Two-mode Rabi model with a Kerr term: lowest level of a sector

A doublet (σz = ±1, σ₊ = σ₋† = |↑⟩⟨↓|) couples to untruncated oscillators a and b. In units of a's quantum,
H = a†a + 1.25b†b + 1.5σz + 0.02a†²a² + 0.6(ab + a†b†)(σ₊ + σ₋).
Enclose the lowest energy E among the states that H connects to |0,0,↓⟩ (no quanta in a, none in b).

Bounds are rounded outwards (lower ones down, upper ones up). Gaps, misses and percentage errors come from the printed numbers.

abσ₊ annihilates |0,0,↓⟩, and a†b†σ₊ and a†b†σ₋ alternately generate |0,0,↓⟩, |1,1,↑⟩, |2,2,↓⟩, |3,3,↑⟩, |4,4,↓⟩, …. In this chain d(n) = ⟨n|H|n⟩ and β(n) = ⟨n−1|H|n⟩², counting sites from 0.
|2j,2j,↓⟩: d(2j) = 2j + 1.25(2j) − 1.5 + 0.02(2j)(2j−1) = 0.08j² + 4.46j − 1.5, β(2j) = 0.36(2j)².
|2j+1,2j+1,↑⟩: d(2j+1) = (2j+1) + 1.25(2j+1) + 1.5 + 0.02(2j+1)(2j) = 0.08j² + 4.54j + 3.75, β(2j+1) = 0.36(2j+1)².
Thus d = −1.5, 3.75, 3.04, 8.37, 7.74, 13.15, 12.6, 18.09, … and β = 0, 0.36, 1.44, 3.24, 5.76, 9, 12.96, 17.64, ….

For any weight q > 0, a link can lower the energy by at most qψ(n)² + (β/q)ψ(n−1)², by a completed square. So H ≥ diag R, with R(n) = d(n) − q(n) − β(n+1)/q(n+1) and q(0) = 0. The weights q(2j) = 2(2j) and q(2j+1) = 2.5(2j+1) give
R(2j) = 0.08j² + 4.46j − 1.5 − 2(2j) − 0.144(2j+1) = 0.08j² + 0.172j − 1.644,
R(2j+1) = 0.08j² + 4.54j + 3.75 − 2.5(2j+1) − 0.18(2j+2) = 0.08j² − 0.82j + 0.89.
So R = −1.644, 0.89, −1.392, 0.15, −0.98, … and E ≥ R(0) = −1.644.

Now keep sites 0 to 3 exact. For the tail, q(2j) = 2(2j) and q(2j+1) = 2(2j+1) give
R(2j) = 0.08j² + 4.46j − 1.5 − 2(2j) − 0.18(2j+1) = 0.08j² + 0.1j − 1.68,
R(2j+1) = 0.08j² + 4.54j + 3.75 − 2(2j+1) − 0.18(2j+2) = 0.08j² + 0.18j + 1.39.
Beyond site 3, R(n) ≥ R(4) = −1.16 ≥ x = −1.5724, so there the pivots of H − x, eliminated inwards by p(n) = d(n) − x − β(n+1)/p(n+1), are at least q(n). From q(4) = 8, rounding down:
p(3): 9.9424 − 5.76/8 → 9.2224
p(2): 4.6124 − 3.24/9.2224 → 4.261
p(1): 5.3224 − 1.44/4.261 → 4.9844
p(0): 0.0724 − 0.36/4.9844 → 0.0001
All are positive, so E ≥ −1.5724. The state ψ = (200, −24, 7, −1) has Σψ² = 40626 and Σdψ² = −60000 + 2160 + 148.96 + 8.37 = −57682.67, and the links subtract 2(4800√0.36 + 168√1.44 + 7√3.24) ≥ 6188.4, so ⟨H⟩ ≤ (−57682.67 − 6188.4)/40626 ≤ −1.5721.

The coupling lowers the level by S = d(0) − E ≈ 0.0722. Each row is a separate certificate, whose pivots keep more digits than the worked ones.
last site kept | lower (pivots) | upper (chain cut there) | gap/S | time
1 | −1.5726 | −1.5676 | 0.069 | 4 ms
2 | −1.57246 | −1.57186 | 0.0083 | 4 ms
3 | −1.572228 | −1.572198 | 4.2e-4 | 4 ms
4 | −1.5722258 | −1.5722228 | 4.2e-5 | 4 ms
5 | −1.57222490 | −1.57222473 | 2.4e-6 | 4 ms
6 | −1.572224881 | −1.572224866 | 2.1e-7 | 4 ms

The bound −1.644 misses by 99% of S, of which 51% is ⟨R⟩ − R(0) and 49% the dropped squares. Uncertified, ⟨a†a⟩ ≈ 0.0167, ⟨b†b⟩ ≈ 0.0167 and ⟨σz⟩ ≈ −0.971.

Second-order perturbation theory about site 0 gives −1.5 − 0.36/5.25 ≈ −1.56857, which is too high by 5.1% of S. Fourth order adds (0.36/5.25²)(0.36/5.25 − 1.44/4.54) ≈ −0.00325, and the sum, −1.57182, is too high by 0.56% of S. Without the odd links (rotating-wave approximation) the lowest level is the unpaired |0,0,↓⟩, at −1.5, which is too high by 100% of S.

With the couplings scaled by λ, new round weights, and the miss and S taken from each row's upper bound:
λ | bound from the least R | E | its miss/S
0.25 | −1.50900 | [−1.50430, −1.50429] | 110%
0.5 | −1.5360 | [−1.5174, −1.5173] | 108%
1.5 | −1.905 | [−1.677, −1.676] | 130%
2 | −2.460 | [−1.897, −1.896] | 142%
3 | −26.76 | [−24.17, −24.16] | 11%